Temple and Schur bounds for Mn₄ as a cubane

All 4 sites are Mn³⁺ (s = 2). H = Σ J Sᵢ·Sⱼ over 6 bonds (model values, cm⁻¹):
J = 22 on 1–2
J = 20 on 1–4, 2–3, 2–4
J = 18 on 1–3
J = 15 on 3–4
Bound E(S), the lowest energy of total spin S, and find the ground state's spin.

Bounds are rounded outwards (lower ones down, upper ones up), and the squared elements w and the terms of Schur's sum are rounded up. Errors and differences come from the printed numbers.

With S(…) summing spins, H is H₀ = 22 S₁·S₂ + 15 S₃·S₄ + 20 S(1,2)·S(3,4) plus V = −2 S₁·S₃. If S(1,2) and S(3,4) have spins a and b, H₀ has Kambe's levels ε = a(a+1) − 2.5 b(b+1) + 10 S(S+1) − 222. Also −2 S₁·S₃ ≥ −2×2×2 = −8.

By Weyl, a sector's nth level is at least its nth ε − 8; ρ is this bound for n = 2. Its first Kambe state has ⟨H⟩ = η ≥ E, where each bond of V adds J × projection factors × the dot product of the groups it joins. V's squared elements w to other states follow from 6j symbols, and only nonzero ones are listed. Temple gives E ≥ η − Σw/(ρ − η) if η < ρ. The Schur complement gives E ≥ L if L < ρ and Σ w/(ε − 8 − L) ≤ η − L.

S = 0, 5 multiplets: (a, b) = (4, 4) at ε = −252, (3, 3) at −240, (2, 2) at −231, (1, 1) at −225, …
  η = −252 − 2×(1/2)×(1/2)×(−20) = −242, and ρ = −248.
  To (3, 3) at −240: w = 2²×9/7 < 5.143
  Temple fails, as η ≥ ρ.
  Schur: L = −248.761 works, as 5.143/0.761 ≤ 6.7583 ≤ 6.761.

S = 1, 12 multiplets: (a, b) = (3, 4) at ε = −240, (4, 4) at −232, (2, 3) at −226, (3, 3) at −220, …
  η = −240 − 2×(1/2)×(1/2)×(−15) = −232.5, and ρ = −240.
  To (4, 4) at −232: w = 2²×5/16 = 1.25
  To (2, 3) at −226: w = 2²×108/49 < 8.817
  To (3, 3) at −220: w = 2²×27/112 < 0.9643
  To (4, 3) at −212: w = 2²×1/784 < 0.005103
  Temple fails, as η ≥ ρ.
  Schur: L = −240.202 works, as 1.25/0.202 + 8.817/6.202 + 0.9643/12.202 + 0.005103/20.202 ≤ 6.1882 + 1.4217 + 0.0791 + 0.0003 = 7.6893 ≤ 7.702.

Diagonalization certifies −242.6934 ≤ E(0) ≤ −242.6933. Errors from that upper end, relative to η − E ≈ −242 + 242.6933 = 0.6933, with Schur and Ritz keeping the lowest Kambe states exactly:
  Weyl: ≥ −260 (2496%)
  1 state: ≥ −248.761 (875%), ≤ −242 (100%)
  2 states: ≥ −243.037 (50%), ≤ −242.598 (14%)
  3 states: ≥ −242.705 (1.7%), ≤ −242.680 (1.9%)
  4 states: ≥ −242.6949 (0.23%), ≤ −242.6915 (0.26%)
Second-order perturbation theory, −242 − 5.143/12 ≈ −242.429, is too high by 38% of η − E.

For other spins Weyl gives E(2) ≥ −214 from (2, 4), E(3) ≥ −158 from (1, 4), E(4) ≥ −80 from (0, 4), and no less for the rest. So S = 0 is lowest, by between −240.202 + 242.6933 = 2.4913 and −232.5 + 242.6934 = 10.1934 cm⁻¹.